Ising model on the three-layer fcc(100) film, with J₁, J₁′, J₁″, J₂ and h

The infinite three-layer fcc(100) film consists of the integer points (x, y, z) with x + y + z even and z = 0, 2 (type A) or 1 (type B), with metric R² = x² + y² + z². Each site has a spin σ = ±1, and H = Σ J σᵢσⱼ − Σ h σᵢ, counting each pair once, with couplings labelled by symmetry class.

class | R² | example | pairs per site
1 | 2 | (0,0,0) to (1,0,1), A–B | 8/3
1′ | 2 | (0,0,0) to (1,1,0), A–A | 4/3
1″ | 2 | (1,0,1) to (0,1,1), B–B | 2/3
2 | 4 | (0,0,0) to (2,0,0), A–A, Δz = 0 | 4/3

Bound the ground-state energy per site, E₀, for (J₁, J₁′, J₁″, J₂, h) = (−6, 6, −1, 4, 2), (4, 2, 4, 3, 7), (8, 7, 1, 5, 34) and (−5, 3, 3, 3, 2).

With spatial averages M = ⟨σ⟩ and C = ⟨σᵢσⱼ⟩, the energy per site is E = (8/3)J₁C₁ + (4/3)J₁′C₁′ + (2/3)J₁″C₁″ + (4/3)J₂C₂ − (2/3)hM_A − (1/3)hM_B. An inequality that holds in every state of a small cluster can be averaged over all the cluster's symmetry images. That makes it a linear constraint on these moments in any configuration, periodic or not. Below, a, b, c, … are the values on a cluster's sites, in order, and brackets give the classes of their pairs. Each step adds a constraint that the last optimum violates, and minimizes E again. The steps were picked from a wider search, with the final certificate known.

For (−6, 6, −1, 4, 2), E = −(4/3)M_A − (2/3)M_B − 16C₁ + 8C₁′ − (2/3)C₁″ + (16/3)C₂. Term by term, E ≥ −32 at the moments (M_A, M_B, C₁, C₁′, C₁″, C₂) = (1, 1, 1, −1, 1, −1).
On the pair a (0,0,0), b (2,0,0) [types AA; in class 2], L₁ = ⟨(1−a)(1−b)⟩ = 1 − 2M_A + C₂ ≥ 0. It was −2 at the last optimum; now linear programming gives E ≥ −92/3 at (0, 1, 1, −1, 1, −1).
On (0,0,0), (1,0,1) [types AB; in class 1], L₂ = ⟨(1+a)(1−b)⟩ = 1 + M_A − M_B − C₁ ≥ 0. It was −1; now E ≥ −30 at (0, 0, 1, −1, 1, −1).
On the equilateral triangle a (0,0,0), b (1,1,0), c (1,0,1) [types AAB; ac, bc in class 1; ab in 1′], ⟨(a+b−c)²⟩ = 3 − 4C₁ + 2C₁′ ≥ 1, as the sum is odd, so L₃ = 1 − 2C₁ + C₁′ ≥ 0. It was −2; now E ≥ −44/3 at (0, 1, 0, −1, 1, −1).
On (0,0,0), (2,0,0), (1,1,0) [types AAA; ac, bc in 1′; ab in 2], (a+b+c)² ≥ 1 gives L₄ = 1 + 2C₁′ + C₂ ≥ 0. It was −2; now E ≥ −43/3 at (0, 1/2, 1/2, 0, 1, −1).
On (0,0,0), (2,0,0), (1,0,1) [types AAB; ac, bc in 1; ab in 2], (a+b−c)² ≥ 1 gives L₅ = 1 − 2C₁ + C₂ ≥ 0. It was −1; now E ≥ −104/9 at (1/3, 1, 1/3, −1/3, 1, −1/3).
On the square a (1,−1,0), b (0,0,0), c (2,0,0), d (1,1,0) [types AAAA; ab, ac, bd, cd in 1′; ad, bc in 2], ⟨(a+b+c+d−1)²⟩ = 5 − 8M_A + 8C₁′ + 4C₂ ≥ 1, so L₆ = 1 − 2M_A + 2C₁′ + C₂ ≥ 0. It was −2/3; now E ≥ −98/9 at (0, 2/3, 1/3, −1/3, 1, −1/3).
On the tetrahedron a (0,0,0), b (2,0,0), c (1,1,0), d (1,0,1) [types AAAB; ad, bd, cd in 1; ac, bc in 1′; ab in 2], ⟨(a+b+c−d+1)²⟩ = 5 + 6M_A − 2M_B − 6C₁ + 4C₁′ + 2C₂ ≥ 1, so L₇ = 2 + 3M_A − M_B − 3C₁ + 2C₁′ + C₂ ≥ 0. It was −2/3; now E ≥ −158/15 at (1/5, 4/5, 2/5, −1/5, 1, −1/5).
On a (1,−1,0), b (0,0,0), c (2,0,0), d (1,1,0), e (1,0,1) [types AAAAB; ae, be, ce, de in 1; ab, ac, bd, cd in 1′; ad, bc in 2], ⟨(a+b+c+d−e)²⟩ = 5 − 8C₁ + 8C₁′ + 4C₂ ≥ 1, so L₈ = 1 − 2C₁ + 2C₁′ + C₂ ≥ 0. It was −2/5; now E ≥ −10 at (1/2, 1, 1/2, 0, 1, 0).
The certificate is E + 10 = (10/3)L₃ + 3L₅ + (2/3)L₆ + (5/3)L₈ + (2/3)(1 − M_B) + (2/3)(1 − C₁″), in which no term is negative. From above, a search of periodic cells suggests σ = −1 only at (0,0,0), (0,0,2), with periods (2,2,0), (2,−2,0) (12-site cell). Per cell 8 of 32, 8 of 16, 0 of 8 and 8 of 16 pairs are antiparallel, which matches the optimum, so E₀ = −10.
Relative to the ordering energy (a uniformly random configuration’s energy minus this one’s), 10, the gap went 220%, 207%, 200%, 47%, 43%, 16%, 8.9%, 5.3%, 0, and dropping one constraint reopens it to 33% (L₃), 40% (L₅) or 5.3% (L₈). Dropping just L₆ costs nothing. For general couplings the multipliers are (h − 4J₁ − 4J₂)/3 on L₃, (4J₂ + h − 4J₁ − 4J₁′)/6 on L₅, h/3 on L₆, (4J₁ + 4J₁′ + 4J₂ − 3h)/6 on L₈, h/3 on (1 − M_B) and −2J₁″/3 on (1 − C₁″). Varying h alone, the proof holds for 0 ≤ h ≤ 16/3.

For (4, 2, 4, 3, 7), E = −(14/3)M_A − (7/3)M_B + (32/3)C₁ + (8/3)C₁′ + (8/3)C₁″ + 4C₂. With L₁ to L₈, E ≥ −59/3 at (0, 1, −1, 0, −1, −1).
On (1,0,1), (0,1,1) [types BB; in class 1″], L₉ = ⟨(1−a)(1−b)⟩ = 1 − 2M_B + C₁″ ≥ 0. It was −2; now E ≥ −52/3 at (0, 0, −1, 0, −1, −1).
On the sites of L₃, (a+b+c)² ≥ 1 gives L₁₀ = 1 + 2C₁ + C₁′ ≥ 0. It was −1; now E ≥ −44/3 at (0, 0, −1, 1, −1, −1).
On the sites of L₅, (a+b+c)² ≥ 1 gives L₁₁ = 1 + 2C₁ + C₂ ≥ 0. It was −2; now E ≥ −34/3 at (1, 0, −1, 1, −1, 1).
On (0,0,0), (1,0,1), (0,1,1) [types ABB; ab, ac in 1; bc in 1″], (a+b+c)² ≥ 1 gives L₁₂ = 1 + 2C₁ + C₁″ ≥ 0. It was −2; now E ≥ −53/6 at (1/2, 1/2, −1/2, 0, 0, 0).
On a (0,0,0), b (2,0,0), c (1,1,0), d (0,2,0), e (2,2,0), f (1,0,1), g (0,1,1) [types AAAAABB], add these lines, whose means follow the arrows:
  −e − 2(b + d) − 3a → −8M_A
  −3(f + g) → −6M_B
  4(af + ag) + 2(bf + dg) + cf + cg → 14C₁
  ac − ce → 0, in class 1′
  4fg → 4C₁″
  2(ab + ad) + be + de → 6C₂
  bg + df − (ef + eg) → 0, in a further class 3, with R² = 6
Over 2⁷ states the least sum is −10, so L₁₃ = 5 − 4M_A − 3M_B + 7C₁ + 2C₁″ + 3C₂ ≥ 0. It was −2; now E ≥ −67/9 at (0, 1/3, −1/3, −1/3, −1/3, −1/3).
On (0,0,0), (2,0,0), (1,2,1) [types AAB; ab in 2; ac, bc in 3], (a+b−c)² ≥ 1 gives 1 + C₂ − 2C₃ ≥ 0. On a (1,−1,0), b (0,0,0), c (2,0,0), d (1,1,0), e (1,0,1), f (0,1,1) [types AAAABB; ae, be, bf, ce, de, df in 1; ab, ac, bd, cd in 1′; ef in 1″; ad, bc in 2; af, cf in 3], ⟨(a+b+c+d+e+f−1)²⟩ = 7 − 8M_A − 4M_B + 12C₁ + 8C₁′ + 2C₁″ + 4C₂ + 4C₃ ≥ 1, so 3 − 4M_A − 2M_B + 6C₁ + 4C₁′ + C₁″ + 2C₂ + 2C₃ ≥ 0. Adding these two cancels C₃ and leaves L₁₄ = 4 − 4M_A − 2M_B + 6C₁ + 4C₁′ + C₁″ + 3C₂ ≥ 0. It was −4/3; now E ≥ −103/15 at (3/5, −1/5, −3/5, 1/5, 1/5, 1/5).
On a (0,0,0), b (2,0,0), c (1,1,0), d (1,0,1), e (0,1,1), f (2,1,1), g (1,2,1) [types AAABBBB], add:
  −(a + b) → −2M_A
  g − d → 0
  3(ad + bd) + 2cd + ae + bf + ce + cf → 12C₁
  ac + bc → 2C₁′
  2(de + df) → 4C₁″
  2ab → 2C₂
  ef − dg → 0, in a further class 2′, with R² = 4
  af + be − (ag + bg) → 0, in class 3
Over 2⁷ states the least sum is −6, so L₁₅ = 3 − M_A + 6C₁ + C₁′ + 2C₁″ + C₂ ≥ 0. It was −2/5; now E ≥ −20/3 at (0, 0, 0, 0, −1, −1).
The certificate is E + 20/3 = (1/6)L₁ + (11/24)L₁₁ + (7/24)L₁₂ + (5/12)L₁₃ + (13/24)L₁₄ + (1/2)L₁₅. Take σ = −1 only at (0,0,0), (1,1,0), (1,0,1), (1,2,1), (0,2,2), (1,3,2), with periods (2,2,0), (2,−2,0) (12-site cell). Per cell 16 of 32, 8 of 16, 8 of 8 and 16 of 16 pairs are antiparallel, which matches the optimum, so E₀ = −20/3.
Relative to the ordering energy, 20/3, the gap went 195%, 160%, 120%, 70%, 33%, 12%, 3.0%, 0, and dropping one constraint reopens it to 0.40% (L₁), 7.4% (L₁₁), 25% (L₁₃), 8.7% (L₁₄) or 3.0% (L₁₅). Dropping just L₁₂ costs nothing. The simpler choice of σ = −1 only where x − y ≡ 0 mod 3 (9-site cell) has moments (1/3, 1/3, −1/3, 1/3, 1/3, −1/3), so the certificate's nonzero terms are L₁₂ = 2/3, L₁₄ = 2/3 and L₁₅ = 4/3, and it lies (7/24)·(2/3) + (13/24)·(2/3) + (1/2)·(4/3) = 11/9 above the lower bound.

For (8, 7, 1, 5, 34), E = −(68/3)M_A − (34/3)M_B + (64/3)C₁ + (28/3)C₁′ + (2/3)C₁″ + (20/3)C₂. With L₁ to L₁₅, E ≥ −724/21 at (1, 1, −3/7, 1/7, 1, 1).
On the sites of L₂, L₁₆ = ⟨(1−a)(1−b)⟩ = 1 − M_A − M_B + C₁ ≥ 0. It was −10/7; now E ≥ −451/21 at (5/7, −3/14, −1/2, 0, 1/7, 3/7).
On (0,0,0), (1,1,0) [types AA; in class 1′], L₁₇ = ⟨(1−a)(1−b)⟩ = 1 − 2M_A + C₁′ ≥ 0. It was −3/7; now E ≥ −64/3 at (1/2, 0, −1/2, 0, 1, 0).
On the sites of L₇, ⟨(a+b+c+d−1)²⟩ = 5 − 6M_A − 2M_B + 6C₁ + 4C₁′ + 2C₂ ≥ 1, so L₁₈ = 2 − 3M_A − M_B + 3C₁ + 2C₁′ + C₂ ≥ 0. It was −1; now E ≥ −368/21 at (1/7, 5/7, −1/7, 1/7, 3/7, −5/7).
On a (1,−1,0), b (0,0,0), c (2,0,0), d (1,1,0), e (0,2,0), f (1,0,1), g (0,1,1), k (2,1,1) [types AAAAABBB], add:
  −2e − 4(a + c + d) − 6b → −20M_A
  −2k − 4g − 6f → −12M_B
  6bf + 4(af + bg + cf + df) + 2(ck + dg + dk + eg) → 30C₁
  2(ab + ac + bd + cd) → 8C₁′
  4fg + 2fk → 6C₁″
  7be + 4(ad + bc) → 15C₂
  2(ag + ak + cg + ef) − 3bk − 5ek → 0, in class 3
Over 2⁸ states the least sum is −21, so L₁₉ = 21 − 20M_A − 12M_B + 30C₁ + 8C₁′ + 6C₁″ + 15C₂ ≥ 0. It was −12/7; now E ≥ −1516/87 at (11/29, 13/29, −5/29, 5/29, −3/29, −7/29).
On the sites of L₈, ⟨(a+b+c+d+e−2)²⟩ = 9 − 16M_A − 4M_B + 8C₁ + 8C₁′ + 4C₂ ≥ 1, so L₂₀ = 2 − 4M_A − M_B + 2C₁ + 2C₁′ + C₂ ≥ 0. It was −6/29; now E ≥ −52/3 at (1/3, 1/3, −1/3, 1/3, 1/3, −1/3).
The certificate is E + 52/3 = (7/9)L₁ + (52/9)L₁₆ + (34/9)L₁₈ + (1/9)L₁₉ + (4/9)L₂₀. Take σ = −1 only where x − y ≡ 0 mod 4 (6-site cell). Per cell 8 of 16, 4 of 8, 0 of 4 and 8 of 8 pairs are antiparallel, and the moments are (0, 1, 0, 0, 1, −1), so E₀ = −52/3.
Relative to the ordering energy, 52/3, the gap went 99%, 24%, 23%, 1.1%, 0.53%, 0, and dropping one constraint reopens it to 36% (L₁₆), 4.0% (L₁₈), 1.1% (L₁₉) or 0.53% (L₂₀). Dropping just L₁ costs nothing. The simpler choice of σ = +1 on type A and σ = −1 on type B has moments (1, −1, −1, 1, 1, 1), so the certificate's nonzero term is L₁₉ = 12, and it lies (1/9)·12 = 4/3 above the lower bound.

For (−5, 3, 3, 3, 2), E = −(4/3)M_A − (2/3)M_B − (40/3)C₁ + 4C₁′ + 2C₁″ + 4C₂. With L₁ to L₂₀, E ≥ −28/3 at (1/2, 0, 1/2, 0, −1, 0).
On the sites of L₁₂, (b+c−a)² ≥ 1 gives L₂₁ = 1 − 2C₁ + C₁″ ≥ 0. It was −1; now E ≥ −23/3 at (1/2, 1/2, 1/2, 0, 0, 0).
On a (1,−1,0), b (0,0,0), c (2,0,0), d (1,1,0), e (0,−1,1), f (1,0,1), g (0,1,1) [types AAAABBB], add:
  b − c → 0
  −(e + g) → −2M_B
  −(ae + be + bg + dg) − 2(af + bf + cf + df) → −12C₁
  ab + ac + bd + cd → 4C₁′
  ef + fg → 2C₁″
  ad + bc → 2C₂
Over 2⁷ states the least sum is −6, so L₂₂ = 3 − M_B − 6C₁ + 2C₁′ + C₁″ + C₂ ≥ 0. It was −1/2; now E ≥ −22/3 at (1/2, 0, 1/2, 0, 0, 0).
On a (0,0,0), b (2,0,0), c (1,1,0), d (0,2,0), e (2,2,0), f (1,0,1), g (0,1,1), k (2,1,1), l (1,2,1) [types AAAAABBBB], add:
  −(a + b + d + e) → −4M_A
  −(af + ag + bf + bk + dg + dl + ek + el) − 2(cf + cg + ck + cl) → −16C₁
  ac + bc + cd + ce → 4C₁′
  fg + fk + gl + kl → 4C₁″
  ab + ad + be + de → 4C₂
Over 2⁹ states the least sum is −8, so L₂₃ = 2 − M_A − 4C₁ + C₁′ + C₁″ + C₂ ≥ 0. It was −1/2; now E ≥ −20/3 at (1/2, 1/2, 1/2, 0, 1/2, 0).
The certificate is E + 20/3 = (4/3)L₅ + (2/3)L₈ + (2/3)L₂₂ + (4/3)L₂₃. Take σ = −1 only where y ≡ 0, 1 mod 4 (12-site cell). Per cell 8 of 32, 8 of 16, 4 of 8 and 8 of 16 pairs are antiparallel, and the moments are (0, 0, 1/2, 0, 0, 0), so E₀ = −20/3.
Relative to the ordering energy, 20/3, the gap went 40%, 15%, 10%, 0, and dropping one constraint reopens it to 27% (L₅), 6.7% (L₈), 5.0% (L₂₂) or 10% (L₂₃). The simpler choice of σ = +1 everywhere has moments (1, 1, 1, 1, 1, 1), so the certificate's nonzero term is L₈ = 2, and it lies (2/3)·2 = 4/3 above the lower bound.

The searches whose results were kept took 2 s.